Bose–Bose mixture on the body-centred cubic lattice at filling 1/2 + 1/2

Each site of the infinite body-centred cubic lattice holds any number of bosons a and b, with n = n_a + n_b. A site has 8 neighbours.
H = −Σ_⟨ij⟩ K_ij + Σ u_i, with K_ij = a_i†a_j + b_i†b_j + h.c. and u = 3n_a(n_a − 1) + 3n_b(n_b − 1) + 3n_a n_b.
Bound e, the lowest energy per site at mean density ⟨n_a⟩ = 1/2 and ⟨n_b⟩ = 1/2.

Bounds are rounded outwards (lower ones down, upper ones up). Gaps come from the printed numbers.

Anderson's bound writes H as a sum of overlapping cluster Hamiltonians h, each at least its lowest level. A chemical potential handles the density: replacing u by v = u + 4n shifts e by 4. Each h conserves N = Σ n, so small N can be diagonalized (levels at or near the minimum are rounded down, to certified floors). For the tail of large N, h is bounded by a sum of one-site floors, since ±K_ij ≤ n_i + n_j, and minimizing over the composition gives u ≥ (9/4)n² − 3n.
A bond has h = −K₁₂ + (1/8)(v₁ + v₂). On |a, b⟩, |ab, 0⟩ (symmetrized) it is [1, −2; −2, 11/8]. For N = 0…4 the lowest levels, with their (N_a, N_b), are 0, −0.5 (1, 0), −0.8213 (1, 1), −0.798 (2, 1), −0.589 (2, 2). For whole n the floor is 0.28125n² − 0.875n ≥ 0.6n − 1.89375 on each end, so h ≥ 0.6N − 3.7875, which is at least −0.7875 from N = 5 on. So e ≥ −4 + 4 × (−0.8213) ≥ −7.286.

Trial states bound e from above. The best Gutzwiller product of one-site states that was found has probabilities P(0), P(1), … ≈ 0.300, 0.450, 0.205, 0.041, 0.004, <0.001, … with |⟨a⟩| = 0.69 and |⟨b⟩| = 0.69. From its unrounded amplitudes, on-site energy 1.5201 and hopping −7.7029 give e ≤ −6.182. Products of clusters of 2 sites, holding 1/8 of the bonds, give −6.186.

In the table, a cluster's bonds first have equal weights within a class, each with its share of its ends. Then each u, n_a, n_b and bond gets its own weight. The chemical potential is optimized for every entry. Sectors up to the listed N are certified one by one, on symmetric states, which hold the lowest level by Perron–Frobenius. Gaps from the reweighted bounds to −6.186 are relative to T = 7.70, the size of the hopping energy in the cluster product.
clusters | sites | N ≤ | states in the largest sector | e ≥ (equal) | e ≥ (reweighted) | gap | seconds
bonds | 2 | 18 | 50 | −7.286 | −7.286 | 14% | 0.6
pairs of adjacent bonds | 3 | 8 | 117 | −6.822 | −6.816 | 8.2% | 0.4
4-rings | 4, 4 | 10 | 428 | −6.708 | −6.708 | 6.8% | 2

For the 4-rings, leaving the weights of n, of u or of the bonds unoptimized gives −6.708, −6.708 or −6.708. With all weights free, also making equivalent sites agree on every P(n) up to n = 4 adds nothing visible. Thus −6.708 ≤ e ≤ −6.186.

With the hopping scaled by s, using reweighted 4-rings:
s | e ≥ | Gutzwiller e ≤
1/4 | −1.045 | −0.731
1/2 | −2.849 | −2.423
3/4 | −4.760 | −4.274
5/4 | −8.673 | −8.120
3/2 | −10.649 | −10.073
2 | −14.616 | −14.010
As e is concave in s, the true hopping energy at s = 1 is at least (−14.616 + 6.186)/1 = −8.43 and at most (−6.186 + 1.045)/0.75 < −6.854.